Four estimates tested against bounds for a lattice exciton on a graph of five sites and five bonds

The bonds ⟨ij⟩ are 1–2, 2–3, 2–4, 2–5, 4–5. An electron hops with amplitude −t and a hole with −t′. They have energy U on the same site and V on bonded sites. On which side of the lowest eigenvalue E₀ do the usual estimates from three moments of a state φ fall?
  (a) t = 1 on 4–5 and 2 elsewhere; t′ = 3 on 1–2, 2–3 and 4 elsewhere; U = −8; V = −2; φ is built from a configuration of lowest energy
  (b) t = 2; t′ = 1; U = −12; V = −1; φ is built from a configuration of lowest energy

Bounds are rounded outwards (lower ones down, upper ones up), while estimates and Ritz values are rounded to the nearest. Percentages come from the rounded numbers as printed.

(a) Let ψ depend on the particles' sites, in the order named. No off-diagonal element is positive, so by Perron–Frobenius some ground state is nonnegative and has every symmetry. Up to the site permutations (1 3) and (4 5), the amplitudes (with their weights) are ψ₁ on [1,1] (2), ψ₂ on [1,2] (2), ψ₃ on [1,3] (2), ψ₄ on [1,4] (4), ψ₅ on [2,1] (2), ψ₆ on [2,2] (1), ψ₇ on [2,4] (2), ψ₈ on [4,1] (4), ψ₉ on [4,2] (2), ψ₁₀ on [4,4] (2), ψ₁₁ on [4,5] (2). The weight w counts the configurations that share an amplitude. H is symmetric for the squared norm Σ wψ², and ⟨H⟩ = Σ wψ(Hψ)/Σ wψ². On the amplitudes, H acts as
  (Hψ)₁ = −8ψ₁ − 3ψ₂ − 2ψ₅
  (Hψ)₂ = −3ψ₁ − 2ψ₂ − 3ψ₃ − 8ψ₄ − 2ψ₆
  (Hψ)₃ = −3ψ₂ − 2ψ₅
  (Hψ)₄ = −4ψ₂ − 4ψ₄ − 2ψ₇
  (Hψ)₅ = −2ψ₁ − 2ψ₃ − 2ψ₅ − 3ψ₆ − 4ψ₈
  (Hψ)₆ = −4ψ₂ − 6ψ₅ − 8ψ₆ − 8ψ₇ − 4ψ₉
  (Hψ)₇ = −4ψ₄ − 4ψ₆ − 6ψ₇ − 2ψ₁₀ − 2ψ₁₁
  (Hψ)₈ = −2ψ₅ − ψ₈ − 3ψ₉
  (Hψ)₉ = −2ψ₆ − 6ψ₈ − 3ψ₉ − 4ψ₁₀ − 4ψ₁₁
  (Hψ)₁₀ = −2ψ₇ − 4ψ₉ − 8ψ₁₀ − 5ψ₁₁
  (Hψ)₁₁ = −2ψ₇ − 4ψ₉ − 5ψ₁₀ − 2ψ₁₁

φ = (1, 0, 0, 0, 0, 0, 0, 0, 0, 0, 0) has Hφ = (−8, −3, 0, 0, −2, 0, 0, 0, 0, 0, 0) and H²φ = (77, 30, 13, 12, 20, 24, 0, 4, 0, 0, 0). Its means of H, H² and H³ are −16/2, 154/2, −1492/2, so its energy is η = −8, with variance σ² = 13 and third central moment κ = 78. In the span of φ and Hφ, the Ritz values are η + y ± √(y² + σ²) with y = κ/(2σ²), here −5 ± √(9 + 13) ≈ −9.690, −0.310, and φ's squared overlap with the lower state is p = [1 + y/√(y² + σ²)]/2 ≈ 0.820.

For any positive ψ, the lowest level is a weighted average of the entry-by-entry ratios Hψ/ψ, as the overlap of ψ with that nonnegative ground state shows. So the least ratio is a lower bound (Barta), while ⟨H⟩ is an upper bound. ψ = (8, 15, 5, 10, 14, 53, 31, 6, 23, 27, 19) gives Hψ = (−137, −255, −73, −162, −237, −908, −530, −103, −395, −465, −327), with ratios of about −17.125, −17, −14.6, −16.2, −16.93, −17.13, −17.10, −17.17, −17.17, −17.22, −17.21. The least gives E₀ ≥ −155/9 ≥ −17.2223, and ⟨H⟩ = (−2192 − 7650 − 730 − 6480 − 6636 − 48124 − 32860 − 2472 − 18170 − 25110 − 12426)/(128 + 450 + 50 + 400 + 392 + 2809 + 1922 + 144 + 1058 + 1458 + 722) ≤ −17.0827.

Hence −17.2223 ≤ E₀ ≤ −17.0827, a gap of 1.5% of the trial energy's depth below the best unsymmetrized configuration (at −8). Numerically (uncertified) E₀ ≈ −17.0904, so the lower bound has 94% of the slack.

Set against that enclosure, the estimates from φ (with the Ritz values and p unrounded) are
  Weinstein, η − σ: −11.606, above E₀
  Temple, η − σ²/(β − η) with the upper Ritz value for β: −9.690, above E₀
  Davidson, which multiplies the lower Ritz value's gain on η by 2 − p: −9.995, above E₀
  connected moments, η − σ⁴/κ: −10.167, above E₀
Temple's formula has returned the lower Ritz value, an upper bound: it needs a β that is at most the second level. Weinstein's interval η ± σ always holds some level, but here not the lowest.

(b) Now
  (Hψ)₁ = −12ψ₁ − ψ₂ − 2ψ₅
  (Hψ)₂ = −ψ₁ − ψ₂ − ψ₃ − 2ψ₄ − 2ψ₆
  (Hψ)₃ = −ψ₂ − 2ψ₅
  (Hψ)₄ = −ψ₂ − ψ₄ − 2ψ₇
  (Hψ)₅ = −2ψ₁ − 2ψ₃ − ψ₅ − ψ₆ − 4ψ₈
  (Hψ)₆ = −4ψ₂ − 2ψ₅ − 12ψ₆ − 2ψ₇ − 4ψ₉
  (Hψ)₇ = −4ψ₄ − ψ₆ − 2ψ₇ − 2ψ₁₀ − 2ψ₁₁
  (Hψ)₈ = −2ψ₅ − 2ψ₈ − ψ₉
  (Hψ)₉ = −2ψ₆ − 2ψ₈ − 3ψ₉ − ψ₁₀ − ψ₁₁
  (Hψ)₁₀ = −2ψ₇ − ψ₉ − 12ψ₁₀ − 3ψ₁₁
  (Hψ)₁₁ = −2ψ₇ − ψ₉ − 3ψ₁₀ − ψ₁₁

φ = (1, 0, 0, 0, 0, 0, 0, 0, 0, 0, 0) has Hφ = (−12, −1, 0, 0, −2, 0, 0, 0, 0, 0, 0) and H²φ = (149, 13, 5, 1, 26, 8, 0, 4, 0, 0, 0). Its means of H, H² and H³ are −24/2, 298/2, −3706/2, so η = −12, with σ² = 5 and κ = 55. The Ritz values are −13/2 ± √(121/4 + 5) ≈ −12.437, −0.563, and p ≈ 0.963.

ψ = (9, 8, 2, 2, 6, 45, 9, 2, 11, 21, 7) gives Hψ = (−128, −113, −20, −28, −81, −646, −127, −27, −155, −302, −99), with ratios of about −14.22, −14.125, −10, −14, −13.5, −14.36, −14.11, −13.5, −14.09, −14.38, −14.14. The least gives E₀ ≥ −302/21 ≥ −14.3810, and ⟨H⟩ = (−2304 − 1808 − 80 − 224 − 972 − 29070 − 2286 − 216 − 3410 − 12684 − 1386)/(162 + 128 + 8 + 16 + 72 + 2025 + 162 + 16 + 242 + 882 + 98) ≤ −14.2849.

Hence −14.3810 ≤ E₀ ≤ −14.2849, a gap of 4.2% of the trial energy's depth below the best unsymmetrized configuration (at −12). Numerically E₀ ≈ −14.2918, so the lower bound has 93% of the slack.

Set against that enclosure, the estimates from φ (with the Ritz values and p unrounded) are
  Weinstein: −14.236, above E₀
  Temple: −12.437, above E₀
  Davidson: −12.453, above E₀
  connected moments: −12.455, above E₀